Error bounds on the inverse-distance sum at H in HSO⁻

HSO⁻ lies in the yz plane, with z pointing from S to O and H on the +y side. It has S–H = 1.44 Å, S–O = 1.61 Å and ∠HSO = 109°. Ĥ is the Coulomb Hamiltonian of 14 electrons (12 more are frozen) in 9 orbitals: 6a′² 7a′² 8a′² 2a″² 9a′² 10a′² 3a″² of Hartree–Fock (RHF) in aug-cc-pVDZ, and the 2 virtual combinations closest to the STO-3G space. Its rounded integrals define a finite-basis problem, not the continuum one. Energies are in mEh, with totals counted from E(RHF) = −472.938 Eh. The Fock levels are 6a′ −1028 (74% on O), 7a′ −648 (65% on S), 8a′ −342 (41% on S), 2a″ −271 (62% on O), 9a′ −262 (55% on O), 10a′ −157 (65% on O), 3a″ −80 (62% on S), 11a′ 579 (51% on S) and 12a′ 661 (56% on S). Percentages are uncertified weights of orbitals on atoms and, below, of vectors in excitations i → a of the RHF determinant (only the largest are listed).

ψ is the lowest of 302 ¹A′ states (in Cs), and A is the inverse-distance sum at H, Σ1/r over the active electrons, with r measured from the H nucleus (in a₀⁻¹). Operators are projected on these states. Enclose ⟨A⟩ in ψ from the means E, a and standard deviations σ, Δ of Ĥ, A in trial states φ: Ritz vectors in the Hartree–Fock determinant's Krylov spaces. A sharp floor under the second level may be used. Bounds are rounded outwards. Widths are taken from the printed bounds; other table entries, intermediate steps and diagnostics use unrounded values.

As an exception, ratios quoted in the text come from the printed numbers. Bounds on sin θ and the margin after ± are rounded up, and the worst-case cos θ down.

The one-electron matrix of A has the rounded eigenvalues 0.185, 0.211 (×2), 0.242, 0.263, 0.324, 0.336, 0.497, 1.211. Filling the unrounded ones from either end with 7 pairs gives A₋ = 3.54 ≤ A ≤ A₊ = 6.17. Shell by shell, RHF gives 2×0.2454 (6a′) + 2×0.4633 (7a′) + 2×0.4954 (8a′) + 2×0.2484 (2a″) + 2×0.2576 (9a′) + 2×0.3713 (10a′) + 2×0.2866 (3a″) ≈ 4.736. The determinant's Δ² = 2×0.266² (8a′ → 11a′) + 2×0.239² (10a′ → 11a′) + 2×0.138² (7a′ → 11a′) + 2×0.0510² (9a′ → 12a′) + … ≈ 0.550², and its σ² = 264² is 12% 9a′² → 12a′², 10% 6a′² → 12a′² and 7.4% 8a′² → 11a′². The second ¹A′ level (67% 10a′ → 12a′), rounded down, is β = 317. A verified Cholesky factorization of Ĥ − β plus a rank-one term proves that only ψ lies below it (this step needs the whole matrix, and is not timed below).

Write ψ = φ cos θ + χ sin θ, with χ ⊥ φ. Any admixture of levels above β adds to the spread of φ's energy, so (Temple, Eckart) tan θ ≤ σ/(β − E), which for Krylov 2 is 99.25/(317 + 42.7): at worst, sin θ = 0.2660 and cos θ = 0.9639. If B ⪰ 0 has mean b in φ, Cauchy–Schwarz gives ⟨B⟩ ≥ ⟨ψ|B|φ⟩²/b ≥ (b cos θ − Δ sin θ)²/b for a positive bracket (Weinhold). Here a = 4.741 and Δ = 0.5076. For B = A − 3.54 the bracket is 1.201×0.9639 − 0.5076×0.2660 = 1.023, so ⟨A⟩ ≥ 3.54 + 1.023²/1.201 ≈ 4.41. For B = 6.17 − A the bracket is 1.429×0.9639 − 0.5076×0.2660 = 1.242, so ⟨A⟩ ≤ 6.17 − 1.242²/1.429 ≈ 5.1. Without Δ, the bound a ± (A₊ − A₋) sin θ = 4.741 ± 0.700 is 2.1 times as wide.

The same steps for each trial state, with the milliseconds taken to find it, give:
φ | dimension | ms | E | σ | a | Δ | sin θ ≤ | lower | upper
RHF | 1 | <0.1 | 0.0 | 264 | 4.736 | 0.550 | 0.640 | 3.81 | 5.78
Krylov 2 | 2 | 0.2 | −42.7 | 99.3 | 4.741 | 0.508 | 0.266 | 4.41 | 5.09
Krylov 4 | 4 | 0.4 | −48.4 | 23.9 | 4.746 | 0.486 | 0.0654 | 4.67 | 4.82
Krylov 6 | 6 | 0.6 | −48.8 | 9.97 | 4.749 | 0.485 | 0.0273 | 4.721 | 4.777
Krylov 8 | 8 | 0.8 | −48.9 | 3.64 | 4.752 | 0.486 | 0.00996 | 4.741 | 4.762
Krylov 12 | 12 | 1 | −48.9 | 0.249 | 4.7528 | 0.486 | 0.000680 | 4.7521 | 4.7535
Krylov 16 | 16 | 1 | −48.9 | 0.0410 | 4.75280 | 0.486 | 0.000113 | 4.75268 | 4.75291

The RHF value, 4.736203, is first excluded by Krylov 8, and Krylov 16 proves that correlation in this space raises ⟨A⟩ by 0.01647 to 0.01671 a₀⁻¹. The width at Krylov 16 is 1.4% of 0.0166, the distance from RHF's 4.7362 to the uncertified true 4.7528.

Diagonalization (uncertified) gives E₀ = −48.92 and ⟨A⟩ = 4.752796, and locates the slack. For some of the trial states, the table compares the bound on sin θ that an exact E₀ would allow with the true value, and then shows what the error χ is made of and how much it changes ⟨A⟩:
φ | E − E₀ | Eckart's √((E − E₀)/(β − E₀)) | true sin θ | χ | unsigned cosine of χ and (A − a)φ | linear term, sin 2θ ⟨χ, Aφ⟩ | ⟨A⟩ − a
Krylov 2 | 6.2 | 0.14 | 0.077 | 63% doubles | 0.15 | 0.011 | 0.012
Krylov 4 | 0.48 | 0.037 | 0.029 | 74% singles | 0.25 | 0.0070 | 0.0073
Krylov 6 | 0.087 | 0.016 | 0.012 | 76% singles | 0.32 | 0.0038 | 0.0039
Krylov 8 | 0.0093 | 0.0051 | 0.0034 | 72% singles | 0.35 | 0.0012 | 0.0012
Krylov 12 | 5.5×10⁻⁵ | 0.00039 | 0.00032 | 84% singles | 0.017 | −5.3×10⁻⁶ | −5.3×10⁻⁶

At Krylov 4, the bound on sin θ is 2.3 times the truth: it allows for an error only 366 above E₀, while the root-mean-square excitation is 840.

With Krylov 16's sin θ ≤ 0.000113, the same quantity at some other places is bounded too:
place | range | RHF | a | Δ | lower | upper
S | [5.93, 8.06] | 6.7316 | 6.74388 | 0.382 | 6.74379 | 6.74397
O | [6.92, 10.97] | 9.526 | 9.51635 | 0.570 | 9.51622 | 9.51649

This proves the order H < S < O.

Varying S–H, with new orbitals, Krylov 16 gives:
S–H | β − E | σ | sin θ ≤ | range | a | Δ | lower | upper
1.30 Å | 369 | 0.0267 | 7.25×10⁻⁵ | [3.76, 6.57] | 5.05160 | 0.504 | 5.05152 | 5.05167
1.44 Å | 366 | 0.0410 | 0.000113 | [3.54, 6.17] | 4.75280 | 0.486 | 4.75268 | 4.75291
1.70 Å | 314 | 0.0785 | 0.000251 | [3.19, 5.54] | 4.30414 | 0.450 | 4.30391 | 4.30437
1.90 Å | 276 | 0.142 | 0.000516 | [2.96, 5.12] | 4.02777 | 0.421 | 4.02733 | 4.02821
2.30 Å | 235 | 0.138 | 0.000590 | [2.58, 4.46] | 3.59450 | 0.379 | 3.59404 | 3.59495

So ⟨A⟩ falls at each step from 1.30 Å to 2.30 Å.